Bose–Hubbard model on the cross-linked ladder at filling 2

Each site of the infinite cross-linked ladder (two legs, with both diagonals in every square) holds any number of bosons, n = b†b. A site has 2 leg bonds, 1 rung bond and 2 diagonal bonds.
H = −Σ_leg K_ij − Σ_rung K_ij − 2 Σ_diagonal K_ij + Σ u_i, with K_ij = b_i†b_j + h.c. and u = 10n(n − 1).
Bound e, the lowest energy per site at mean density ⟨n⟩ = 2.

Bounds and percentage ranges are rounded outwards (lower ends down, upper ends up). Gaps and other percentages come from the printed numbers.

Anderson's bound writes H as a sum of overlapping cluster Hamiltonians h, each at least its lowest level. A chemical potential handles the density: replacing u by v = u − 20n shifts e by −40. Each h conserves N = Σ n, so small N can be diagonalized (levels at or near the minimum are rounded down, to certified floors). For the tail of large N, h is bounded by a sum of one-site floors, since ±K_ij ≤ n_i + n_j.
A leg bond has h = −K₁₂ + (1/7)(v₁ + v₂). On |2, 2⟩, |3, 1⟩, |4, 0⟩ (symmetrized) it is [−40/7, −2√3, 0; −2√3, −20/7, −2; 0, −2, 40/7]. For N = 0…4 the lowest levels are 0, −3.857, −6.744, −8.085, −8.1247. For whole n the floor is (10/7)n² − (37/7)n ≥ 2n − 9 on each end, so h ≥ 2N − 18, which is at least −8 from N = 5 on.
A rung bond has the same h as a leg bond.
A diagonal bond has 2 times the h of a leg bond.
So e ≥ 40 − 8.1247 + 1/2 × (−8.1247) − 16.2494 ≥ 11.563.

For the star of bonds around a site, let h be 0.58u − 15.12n at the centre, plus the mean of 0.11u − 2.44n − K over its 2 leg neighbours, plus 0.06u − 1.22n − 0.5K for its rung neighbour, plus the mean of 0.25u − 5.93n − 2K over its 2 diagonal neighbours. For N = 0…15 the lowest levels are 0, −15.335, −20.735, −24.543, −27.541, −29.658, −31.397, −32.857, −34.044, −34.924, −35.5, −35.792, −35.8009, −35.513, −34.932, −34.064, and none is below −32.913 from there to N = 19. For whole n the floor is 5.8n² − 24.42n ≥ 2n − 29.64 on the centre, 0.55n² − 2.27n ≥ 2n − 8.28 on each of 2 tips, 0.6n² − 2.32n ≥ 2n − 7.68 on one tip and 1.25n² − 5.215n ≥ 2n − 10.395 on each of 2 tips, so h ≥ 2N − 74.67, which is at least −34.67 from N = 20 on. The stars add up to H with u replaced by u − 24.71n, so e ≥ 49.42 − 35.8009 ≥ 13.619.

Trial states bound e from above. The best Gutzwiller product of one-site states that was found has probabilities P(0), P(1), … ≈ 0.007, 0.210, 0.575, 0.193, 0.015, <0.001, … with |⟨b⟩| = 1.22. From its unrounded amplitudes, on-site energy 24.93984 and hopping −10.40382 give e ≤ 14.537. Products of clusters of 2 sites, holding 1/2 of the diagonal bonds, give 14.433. Matrix-product states of bond dimension 2, 4, 8 and 12 give 14.206, 14.080, 14.049 and 14.044.

In the table, a cluster's bonds first have equal weights within a class, each with its share of its ends. Then each u, n and bond gets its own weight. The chemical potential is optimized for every entry. Sectors up to the listed N are certified one by one, on symmetric states, which hold the lowest level by Perron–Frobenius. A star's rim is the bonds among its tips. A 4-clique is four mutually bonded sites, and also counts as two triangles on one bond. Gaps from the reweighted bounds to 14.044 are relative to T = 10.6, the size of the hopping energy in the matrix-product state.
clusters | sites | N ≤ | states in the largest sector | e ≥ (equal) | e ≥ (reweighted) | gap | seconds
bonds | 2, 2, 2 | 24 | 13 | 11.563 | 11.563 | 23% | 0.2
triangles | 3 | 9 | 55 | 12.632 | 12.680 | 13% | 0.1
4-cliques | 4 | 12 | 119 | 13.099 | 13.099 | 8.9% | 0.07
two triangles on one bond | 4, 4, 4 | 12 | 252 | 13.108 | 13.146 | 8.5% | 0.9
stars | 6 | 21 | 20020 | 13.593 | 13.627 | 3.9% | 11
stars with their rims | 6 | 17 | 6666 | 13.586 | 13.631 | 3.9% | 2

Once averaged over the lattice's symmetries, a state has the same ⟨n⟩, ⟨u⟩ and ⟨K⟩ throughout each class, and reweighting exploits that. The optimum of the equally weighted stars with their rims has these uncertified averages:
part | averages | its best share of the class's u or K
α: 2 sites of degree 5 | ⟨n⟩ = 2.00, ⟨u⟩ = 24.66 | 0.64
β: 4 sites of degree 3 | ⟨n⟩ = 2.00, ⟨u⟩ = 24.29 | 0.36
4 leg bonds α–β | ⟨K⟩ = 3.04 | 1.00
1 rung bond α–α | ⟨K⟩ = 3.02 | 1.00
4 diagonal bonds α–β | ⟨K⟩ = 3.16 | 1.00
2 rung bonds β–β | ⟨K⟩ = 3.06 | <0.01
After reweighting, ⟨u⟩ = 24.50 on sites, ⟨K⟩ = 3.05 on leg bonds, ⟨K⟩ = 3.03 to 3.07 on rung bonds and ⟨K⟩ = 3.15 on diagonal bonds. Leaving the weights of n, of u or of the bonds unoptimized gives 13.588, 13.586 or 13.595. With all weights free, also making equivalent sites agree on every P(n) up to n = 5 adds nothing visible. At the reweighted optimum (13.631) the 6-site cluster has N = 12, and P(n) ≈ 0.006, 0.196, 0.602, 0.185, 0.011, <0.001, … on a site of degree 5, against 0.006, 0.202, 0.590, 0.189, 0.013, <0.001, … in the matrix-product state. Thus 13.631 ≤ e ≤ 14.044, and the Gutzwiller bound is too high by 4.6% to 8.6% of T.

With the hopping scaled by s, using reweighted stars with their rims:
s | e ≥ | Gutzwiller e ≤ | its largest |⟨b⟩|
1/4 | 19.707 | 20.000 | 0
1/2 | 18.423 | 19.089 | 0.99
3/4 | 16.229 | 17.013 | 1.15
5/4 | 10.830 | 11.846 | 1.26
3/2 | 7.902 | 9.018 | 1.28
2 | 1.802 | 3.086 | 1.32
As e is concave in s, the true hopping energy at s = 1 is at least (1.802 − 14.044)/1 = −12.242 and at most (14.044 − 18.423)/0.5 = −8.758.